Ground-state bootstrap of coupled anharmonic modes

On the whole of ℝ², with ħ = 1, H = ½(p_x² + p_y²) + V and
  V = 2x² + 0.5x⁴ + 0.5y² + 0.1y⁴ − 2xy + 0.5xy².
Bound the ground energy E₀ on both sides.

Bounds, including derived ones, are rounded outwards (lower ones down, upper ones up). Widths, growth factors and percentages come from the printed numbers, and keep two significant digits.

The partial derivatives of V are
  V_x = 2x³ + 0.5y² + 4x − 2y
  V_y = 0.4y³ + xy − 2x + y
Stationarity, ⟨[H, O]⟩ = 0, gives
  O = xp_x: ⟨p_x²⟩ = 2⟨x⁴⟩ + 0.5⟨xy²⟩ + 4⟨x²⟩ − 2⟨xy⟩
  O = yp_y: ⟨p_y²⟩ = 0.4⟨y⁴⟩ + ⟨xy²⟩ − 2⟨xy⟩ + ⟨y²⟩
  O = p_x: 2⟨x³⟩ + 0.5⟨y²⟩ + 4⟨x⟩ − 2⟨y⟩ = 0
  O = p_y: 0.4⟨y³⟩ + ⟨xy⟩ − 2⟨x⟩ + ⟨y⟩ = 0
So E₀ = ⟨ε⟩, with ε = 1.5x⁴ + 0.3y⁴ + 1.25xy² + 4x² − 4xy + y².

Every state has ⟨O†O⟩ ≥ 0, and the ground state also has ⟨O†[H, O]⟩ ≥ 0, as O cannot lower its energy. For O = ∂_x + W, with a polynomial W, these are ⟨P⟩ ≥ 0 and ⟨N⟩ ≥ 0, where
  P = xV_x + W² − W_x, N = ½V_xx − 2WV_x + 0.5|∇W|², and likewise in the other variables.

From below:
  O = ∂_x + 0.02 + 1.9x − 0.6y − 0.31x² − 0.01xy + 0.25y²: P₁ = 2.0961x⁴ + 0.0062x³y − 0.1549x²y² − 0.005xy³ + 0.0625y⁴ − 1.178x³ + 0.334x²y + 1.462xy² − 0.3y³ + 7.5976x² − 4.2804xy + 0.37y² + 0.696x − 0.014y − 1.8996
  O = ∂_y + 0.2 − 0.92x + 0.87y − 0.29x² + 0.01xy + 0.06y²: P₂ = 0.0841x⁴ − 0.0058x³y − 0.0347x²y² + 0.0012xy³ + 0.4036y⁴ + 0.5336x³ − 0.523x²y + 0.907xy² + 0.1044y³ + 0.7304x² − 3.5968xy + 1.7809y² − 0.378x + 0.228y − 0.83
  ε − 0.5P₁ − 0.5P₂ = 0.4099x⁴ − 0.0002x³y + 0.0948x²y² + 0.0019xy³ + 0.06695y⁴ + 0.3222x³ + 0.0945x²y + 0.0655xy² + 0.0978y³ − 0.164x² − 0.0614xy − 0.07545y² − 0.159x − 0.107y + 1.3648
This equals 1.24 + vᵀGv, where the positive pivots of G's Gaussian elimination show that it is a sum of squares:
  v = (y², xy, x², y, x, 1), G = [0.06695, 0.00095, 0.0213, 0.0489, 0.021, −0.0656; 0.00095, 0.0522, −0.0001, 0.01175, 0.0238, −0.0257; 0.0213, −0.0001, 0.4099, 0.02345, 0.1611, −0.146; 0.0489, 0.01175, 0.02345, 0.05575, −0.005, −0.0535; 0.021, 0.0238, 0.1611, −0.005, 0.128, −0.0795; −0.0656, −0.0257, −0.146, −0.0535, −0.0795, 0.1248], pivots ≈ 0.067, 0.052, 0.40, 0.018, 0.0056, 0.0070
Hence E₀ ≥ 1.24.

From above:
  O = ∂_x + 3x − 0.2y: N₃ = −12x⁴ + 0.8x³y − 3xy² + 0.2y³ − 21x² + 13.6xy − 0.8y² + 6.52
  O = ∂_y − 0.2x + 1.8y: N₄ = 0.16xy³ − 1.44y⁴ + 0.4x²y − 3.6xy² − 0.8x² + 7.6xy − 3y² + 0.5x + 2.14
  −ε − 0.16N₃ − 0.24N₄ + 0.03V_x + 0.07V_y = 0.42x⁴ − 0.128x³y − 0.0384xy³ + 0.0456y⁴ + 0.06x³ − 0.096x²y + 0.094xy² − 0.004y³ − 0.448x² + 0.07xy − 0.137y² − 0.14x + 0.01y − 1.5568
This equals −1.94 + vᵀGv:
  v = (y², xy, x², y, x, 1), G = [0.0456, −0.0192, −0.019, −0.002, 0.032, −0.078; −0.0192, 0.038, −0.064, 0.015, −0.03, 0.061; −0.019, −0.064, 0.42, −0.018, 0.03, −0.26; −0.002, 0.015, −0.018, 0.019, −0.026, 0.005; 0.032, −0.03, 0.03, −0.026, 0.072, −0.07; −0.078, 0.061, −0.26, 0.005, −0.07, 0.3832], pivots ≈ 0.046, 0.030, 0.24, 0.011, 0.015, 0.0073
Hence E₀ ≤ 1.94.

Give weight 1 to x and y and weight 2 to each momentum. Both conditions, for all O up to a total weight, and stationarity, for products of two such O, form a semidefinite program in the moments. Its least and greatest ⟨H⟩ bound E₀, and its duals are checked exactly. The width between the bounds is relative to the zero-point energy, E₀ − min V ≈ 1.65.

constraints | free moments | lower | upper | width | seconds
⟨V⟩ with position moments only | 14 | −0.1882 | none | — | 0.02
weight 2, without ⟨O†[H, O]⟩ ≥ 0 | 11 | 1.27 | none | — | 0.03
weight 2 (8 operators) | 17 | 1.27 | 1.78 | 0.31 | 0.04
weight 3 (16 operators) | 35 | 1.4617 | 1.484 | 0.014 | 0.1
weight 4 (30 operators) | 52 | 1.463654 | 1.46382 | 1.0×10⁻⁴ | 0.6
weight 5 (50 operators) | 85 | 1.46366537 | 1.46366579 | 2.5×10⁻⁷ | 4

Trial states give E₀ ≤ 1.63 (Hartree product) and E₀ ≤ 1.46366540 (44 oscillator states a variable). The bootstrap's upper bound passes the first at weight 3.

With constraints left out at weight 4, each bound's distance from the opposite end of the best interval, [1.46366537, 1.46366540], grows by the factor in brackets:

restriction | lower | upper
momenta appear in no product | 1.4580 (×500) | 1.68 (×1400)
no product of two momenta | 1.463587 (×6.9) | 1.46404 (×2.4)
no O above weight 2 mixes variables | 1.46313 (×47) | 1.4705 (×44)
⟨O†[H, O]⟩ ≥ 0 only to weight 3, stationarity kept | 1.4619 (×150) | 1.483 (×130)
⟨O†O⟩ only to weight 3 | 1.46307 (×52) | 1.4697 (×39)

The same constraints bound other means. The further columns are uncertified.

mean of | certified at weight 4 | a loose optimum at weight 2, without ⟨O†[H, O]⟩ ≥ 0 | Hartree product state
x | [−0.18736, −0.18682] | −0.21 | −0.092
y | [−0.3504, −0.3492] | −0.40 | −0.13
x² | [0.31395, 0.31427] | 0.43 | 0.23
y² | [0.7364, 0.7378] | 1.13 | 0.44
xy | [0.25521, 0.25589] | 0.47 | 0.012
x⁴ | [0.27614, 0.27648] | 0.26 | 0.15
p_x² | [1.14862, 1.14877] | 1.05 | 1.15

The covariance of x and y is in [0.1895, 0.1907], so they are correlated. The variance of x is at least 0.278, so the dipole sum rule makes its polarizability at least 4 × 0.278² ≥ 0.309. A Gaussian with variances 0.22 and 0.42, centred at (−0.09, −0.12), gives E₀ ≤ 1.633, above the best upper bound by 10% of the zero-point energy.